Classical Heisenberg spins on the checkerboard lattice, with J₁, J₂, J₂′, J₅ and J₅′

The infinite checkerboard lattice consists of the integer points (x, y) with x + y odd, with metric R² = x² + y². Only symmetries that also keep the grid of points with x and y both even count. Each site has a classical unit vector S in three dimensions, and H = Σ J Sᵢ·Sⱼ, counting each pair once, with couplings labelled by symmetry class.

class | R² | example | pairs per site
1 | 2 | (1,0) to (0,1) | 2
2 | 4 | (−1,0) to (1,0) | 1
2′ | 4 | (0,1) to (2,1) | 1
5 | 16 | (−3,0) to (1,0) | 1
5′ | 16 | (0,1) to (4,1) | 1

Bound the ground-state energy per site, E₀, for (J₁, J₂, J₂′, J₅, J₅′) = (4, 3, 1, 2, −1), (10, −11, 3, −10, 10), (−4, −2, −2, −1, 1) and (−6, −5, −1, 2, 2).

Decimal bounds are rounded outwards (lower ones down, upper ones up). The field that saturates the spins is rounded up, and gaps come from the printed bounds.

The Luttinger–Tisza method relaxes |S| = 1 on every site to ⟨|S|²⟩ = 1 on average. The energy is then a quadratic form in Fourier modes, so E₀ ≥ min λ(k), where λ is the lowest eigenvalue of Λ = ½ Σ J e^(ik·r), summed over the separations r from one sublattice to another. Here k·r = ux + vy, and the sublattices are those of (0,1) and (1,0). The nonzero upper entries are
Λ₁₁ = J₂ cos 2v + J₂′ cos 2u + J₅ cos 4v + J₅′ cos 4u
Λ₁₂ = 2J₁ cos u cos v
Λ₂₂ = J₂ cos 2u + J₂′ cos 2v + J₅ cos 4u + J₅′ cos 4v

Symmetric points of the zone, with some exact eigenvalues, are:
k₁ = (0°, 0°): J₂ + J₂′ + J₅ + J₅′ − 2J₁, 2J₁ + J₂ + J₂′ + J₅ + J₅′
k₂ = (90°, 0°): J₂ − J₂′ + J₅ + J₅′, J₂′ + J₅ + J₅′ − J₂
k₃ = (90°, 90°): J₅ + J₅′ − J₂ − J₂′ (×2)

For (4, 3, 1, 2, −1), in terms of each class's mean C = ⟨Sᵢ·Sⱼ⟩, the energy per site is E = 8C₁ + 3C₂ + C₂′ + 2C₅ − C₅′ ≥ −15. A squared sum of the spins a, b, c, … of a cluster is never negative, and averaging it over the cluster's symmetry images constrains these means. Brackets give the classes of its pairs. Elaborate squares can do better than simple ones, but are listed only where they match the best bound from λ.
On the 6-site cluster a (1,−2), b (−1,0), c (3,0), d (0,1), e (2,1), f (1,2) [bd, ce, df, ef in class 1; de in 2′; ab, ac, bf, cf in a further class 3, with R² = 8; ad, ae, be, cd in a further class 4, with R² = 10; bc in 5; af in 5′], ⟨|b + c + d + e + f − a|²⟩ = 6 + 8C₁ + 2C₂′ + 2C₅ − 2C₅′, so L₁ = 3 + 4C₁ + C₂′ + C₅ − C₅′ ≥ 0.
On the square a (0,−1), b (−1,0), c (1,0), d (0,1) [ab, ac, bd, cd in 1; ad, bc in 2], ⟨|a + b + c + d|²⟩ = 4 + 8C₁ + 4C₂, so L₂ = 1 + 2C₁ + C₂ ≥ 0.
On (−1,0), (1,0), (3,0) [ab, bc in 2; ac in 5], L₃ = ⟨|a + b + c|²⟩ = 3 + 4C₂ + 2C₅ ≥ 0. So E + 25/4 = L₁ + 2L₂ + (1/4)L₃ + (1/2)(1 + C₅) ≥ 0.
In floating point, λ = −3, −1, −3 at the symmetric points. The least found is −5, at k = (45°, 45°). A grid of N steps along each reciprocal period misses at most B(2π/N)²/8, where B sums bounds on Λ's second derivatives in those phases. With B = 26, the grids N = 8, 64, 8192 (refined only where needed, in interval arithmetic) each have the least λ = −5, and so prove E₀ ≥ −7.1, −5.032, −5.0001.
Coplanar spins at azimuth k·r + φ on the site at r (one φ for each sublattice), with k = (45°, 45°), φ = (0°, 180°), all at polar angle 90° (as whenever none is given), have C = (−1/2, 0, 0, −1, −1) and E = −5. So −5.0001 ≤ E₀ ≤ −5. Relative to the size of the upper bound, the gaps were 200% (bonds), 25% (squares) and 0.0020% (Luttinger–Tisza, all from the grid and rounding). The lower bound used only ⟨|S|²⟩ = 1, so it holds for every mode. The uniform mode has eigenvalue 13, so at magnetization M, E ≥ −5.0001 + 18.0001M², and a field h ≥ 36.01, which adds −hM, saturates the spins.

For (10, −11, 3, −10, 10), E = 20C₁ − 11C₂ + 3C₂′ − 10C₅ + 10C₅′ ≥ −54.
On a (1,−2), b (−1,0), c (3,0), d (0,1), e (1,2) [bd, de in 1; ab, ac, be, ce in 3; ad, cd in 4; bc in 5; ae in 5′], L₄ = ⟨|a + b − c + d + e|²⟩ = 5 + 4C₁ − 2C₅ + 2C₅′ ≥ 0.
On a (1,−2), b (−1,0), c (1,0), d (3,0), e (0,1), f (1,2) [be, ce, ef in 1; bc, cd in 2; ac, cf in 2′; ab, ad, bf, df in 3; ae, de in 4; bd in 5; af in 5′], ⟨|a + b + c − d + e + f|²⟩ = 6 + 6C₁ + 4C₂′ − 2C₅ + 2C₅′, so L₅ = 3 + 3C₁ + 2C₂′ − C₅ + C₅′ ≥ 0. So E + 291/8 = (31/8)L₄ + (3/2)L₅ + 11(1 − C₂) + (3/4)(1 − C₅) + (3/4)(1 + C₅′) ≥ 0.
Here λ = −28, −14, 8 at the symmetric points. The least found is −34.4967, at k = (44.1°, 0°). With B = 112, the grids N = 8, 64, 8192 have the least λ = −34.4795, −34.4795, −34.4967, and so prove E₀ ≥ −43.2, −34.62, −34.4968.
Collinear spins with k = (0°, 0°), φ = (0°, 180°) have C = (−1, 1, 1, 1, 1) and E = −28. Noncoplanar spins with k = (42.9°, 0°), φ = (0°, 180°) and polar angles (135.1°, 13.4°) have C = (−0.80889, 0.97511, 0.76912, 0.94658, 0.50442) and E ≤ −29.0182. Noncoplanar spins, optimized in the 32-site cell with periods (8,0), (0,8) (directions not listed), have C = (−0.32606, 0.94282, 0.05636, 0.88728, −0.88728) and E ≤ −34.4687. So −34.4968 ≤ E₀ ≤ −34.4687. The gaps were 57% (bonds), 5.5% (squares) and 0.082% (Luttinger–Tisza).

For (−4, −2, −2, −1, 1), E = −8C₁ − 2C₂ − 2C₂′ − C₅ + C₅′ ≥ −14.
On (1,0), (0,1), (2,1) [ab, ac in 1; bc in 2′], ⟨|b + c − 2a|²⟩ = 6 − 8C₁ + 2C₂′, so L₆ = 3 − 4C₁ + C₂′ ≥ 0.
On (−2,1), (0,1), (2,1) [ab, bc in 2′; ac in 5′], ⟨|2b − a − c|²⟩ = 6 − 8C₂′ + 2C₅′, so L₇ = 3 − 4C₂′ + C₅′ ≥ 0. So E + 12 = 2L₆ + L₇ + 2(1 − C₂) + (1 − C₅) ≥ 0.
Here λ = −12, 0, 4 at the symmetric points. The least found is −12, at k₁.
Collinear spins with k = (0°, 0°), φ = (0°, 0°) have C = (1, 1, 1, 1, 1) and E = −12. So E₀ = −12. The gaps were 17% (bonds) and 0 (squares).

For (−6, −5, −1, 2, 2), E = −12C₁ − 5C₂ − C₂′ + 2C₅ + 2C₅′ ≥ −22.
On the sites of L₇, L₈ = ⟨|2a − 3b + 2c|²⟩ = 17 − 24C₂′ + 8C₅′ ≥ 0.
On the sites of L₃, L₉ = ⟨|2a − 3b + 2c|²⟩ = 17 − 24C₂ + 8C₅ ≥ 0.
On the square a (1,0), b (0,1), c (2,1), d (1,2) [ab, ac, bd, cd in 1; ad, bc in 2′], ⟨|a − b − c + d|²⟩ = 4 − 8C₁ + 4C₂′, so L₁₀ = 1 − 2C₁ + C₂′ ≥ 0.
On the sites of L₂, ⟨|b + c − a − d|²⟩ = 4 − 8C₁ + 4C₂, so L₁₁ = 1 − 2C₁ + C₂ ≥ 0. So E + 29/2 = (1/4)L₈ + (1/4)L₉ + 5L₁₀ + L₁₁ ≥ 0.
Here λ = −14, 0, 10 at the symmetric points. The least found is −29/2, at k = (20.7°, 20.7°).
Coplanar spins with k = (20.7°, 20.7°), φ = (0°, 0°) have C = (0.8750555, 0.7501111, 0.7501111, 0.1253332, 0.1253332) and E ≤ −14.4999. So −29/2 ≤ E₀ ≤ −14.4999. The gaps were 52% (bonds) and 0.00069% (squares, at the level of rounding).